The best order of 9 unequal ions in a linear harmonic trap

9 classical particles move on the x axis: 5 of kind A (charge q = 2, trap energy x² − 0.4x), 3 of kind B (charge q = 3, trap energy 1.5x²) and 1 of kind C (charge q = 4, trap energy 2x² − 0.8x). A pair at distance r adds qq′/r. Find the order in the ground state, and enclose its energy E₀.

Bounds, including the cost of other orders, are rounded outwards (lower ones down, upper ones up), and the closest rival's energy down and its slack up. Percentages come from the printed bounds.

In a fixed order each pair energy is convex in x′ − x, so it lies above its tangent at trial positions, a constant force qq′/r². The particles then decouple. With G the net force on one from the others and the linear term, minimizing kx²/2 − Gx, where k = q, gives E ≥ E_trial − Σ (kx − G)²/(2k) for that whole order. Take BBBACAAAA at −3.41, −2.22, −1.2, −0.35, 0.57, 1.5, 2.25, 3.06, 4.02. For each later particle, a row gives the distance, the pair energy and the force on that particle.
B₁ | 1.19, 7.56303, 6.3555 | 2.21, 4.0724, 1.8427 | 3.06, 1.96078, 0.6408 | 3.98, 3.01508, 0.7576 | 4.91, 1.222, 0.2489 | 5.66, 1.06007, 0.1873 | 6.47, 0.92736, 0.1433 | 7.43, 0.80754, 0.1087
B₂ | 1.02, 8.82353, 8.6505 | 1.87, 3.20856, 1.7158 | 2.79, 4.30108, 1.5416 | 3.72, 1.6129, 0.4336 | 4.47, 1.34228, 0.3003 | 5.28, 1.13636, 0.2152 | 6.24, 0.96154, 0.1541
B₃ | 0.85, 7.05882, 8.3045 | 1.77, 6.77966, 3.8303 | 2.7, 2.22222, 0.823 | 3.45, 1.73913, 0.5041 | 4.26, 1.40845, 0.3306 | 5.22, 1.14943, 0.2202
A₄ | 0.92, 8.69565, 9.4518 | 1.85, 2.16216, 1.1687 | 2.6, 1.53846, 0.5917 | 3.41, 1.17302, 0.344 | 4.37, 0.91533, 0.2095
C₅ | 0.93, 8.60215, 9.2496 | 1.68, 4.7619, 2.8345 | 2.49, 3.21285, 1.2903 | 3.45, 2.31884, 0.6721
A₆ | 0.75, 5.33333, 7.1111 | 1.56, 2.5641, 1.6437 | 2.52, 1.5873, 0.6299
A₇ | 0.81, 4.93827, 6.0966 | 1.77, 2.25989, 1.2768
A₈ | 0.96, 4.16667, 4.3403
particle | G | kx | slack
B₁ | −10.2848 | −10.23 | 0.000501
B₂ | −6.6556 | −6.66 | 3.23×10⁻⁶
B₃ | −3.5195 | −3.6 | 0.00108
A₄ | −0.7046 | −0.7 | 5.29×10⁻⁶
C₅ | 2.3348 | 2.28 | 0.000375
A₆ | 2.9391 | 3 | 0.000927
A₇ | 4.5556 | 4.5 | 0.000773
A₈ | 6.1234 | 6.12 | 2.89×10⁻⁶
A₉ | 8.0116 | 8.04 | 0.000202
The rows' pair energies sum to 20.62826 + 21.38625 + 20.35771 + 14.48462 + 18.89574 + 9.48473 + 7.19816 + 4.16667, and the trap adds 55.95555. The minimum for BBBACAAAA is therefore in [172.5538, 172.5577].

trial for BBBACAAAA | lower | upper | gap/E₀
equal spacing 0.9 from −3.1, matched to the equilibrium | 155 | 175 | 12%
equilibrium rounded to 0.1 | 170.3 | 172.7 | 1.4%
equilibrium rounded to 0.01 | 172.5538 | 172.5577 | 0.0023%
equilibrium rounded to 0.001 | 172.55701 | 172.55737 | 0.00021%

The closest rival, BBBCAAAAA, taken at −3.4, −2.202, −1.169, −0.092, 0.82, 1.536, 2.275, 3.078, 4.033, has the unbalanced forces 0.003, −0.008, 0.007, −0.026, 0.025, −0.004, −0.014, 0.015, −0.002, so it can't go below its energy less its slack, 172.6544 − 0.0004 = 172.654. Certifying all 504 orders at their equilibria, in interval arithmetic, took 1.3 s. The table has the lowest 14 and the highest two.
rank | order | spacings | E, at least
1 | BBBACAAAA | 1.19, 1.02, 0.85, 0.92, 0.93, 0.75, 0.81, 0.96 | 172.55735
2 | BBBCAAAAA | 1.20, 1.03, 1.08, 0.91, 0.72, 0.74, 0.80, 0.95 | 172.6544
3 | BBBAACAAA | 1.19, 1.02, 0.83, 0.71, 0.91, 0.97, 0.82, 0.96 | 172.726
4 | BBABCAAAA | 1.19, 0.90, 0.84, 1.05, 0.93, 0.75, 0.81, 0.96 | 172.885
5 | BBABACAAA | 1.19, 0.89, 0.83, 0.83, 0.92, 0.97, 0.82, 0.96 | 172.990
6 | ABBBCAAAA | 1.10, 1.05, 0.98, 1.06, 0.94, 0.75, 0.81, 0.96 | 173.067
7 | BABBCAAAA | 1.05, 0.91, 0.97, 1.06, 0.93, 0.75, 0.81, 0.96 | 173.073
8 | BBBAAACAA | 1.19, 1.01, 0.83, 0.70, 0.70, 0.93, 1.06, 0.98 | 173.136
9 | ABBBACAAA | 1.10, 1.05, 0.97, 0.83, 0.93, 0.98, 0.82, 0.97 | 173.156
10 | BABBACAAA | 1.05, 0.90, 0.96, 0.83, 0.92, 0.98, 0.82, 0.97 | 173.166
11 | BBABAACAA | 1.18, 0.89, 0.83, 0.81, 0.71, 0.94, 1.06, 0.98 | 173.382
12 | BBAABCAAA | 1.18, 0.89, 0.72, 0.81, 1.05, 0.98, 0.83, 0.97 | 173.424
13 | ABBBAACAA | 1.10, 1.05, 0.96, 0.82, 0.71, 0.94, 1.06, 0.98 | 173.540
14 | BBCBAAAAA | 1.21, 1.15, 1.04, 0.82, 0.71, 0.74, 0.80, 0.95 | 173.551
503 | CAAAABABB | 1.06, 0.74, 0.69, 0.67, 0.77, 0.82, 0.86, 1.16 | 183.12
504 | CAAAAABBB | 1.06, 0.74, 0.69, 0.67, 0.67, 0.79, 0.98, 1.16 | 183.67
The first equilibrium's energy is at most 172.55736. So 172.55735 ≤ E₀ ≤ 172.55736, and the ground state is BBBACAAAA. Any other order costs at least 0.097 more, about 0.056% of E₀.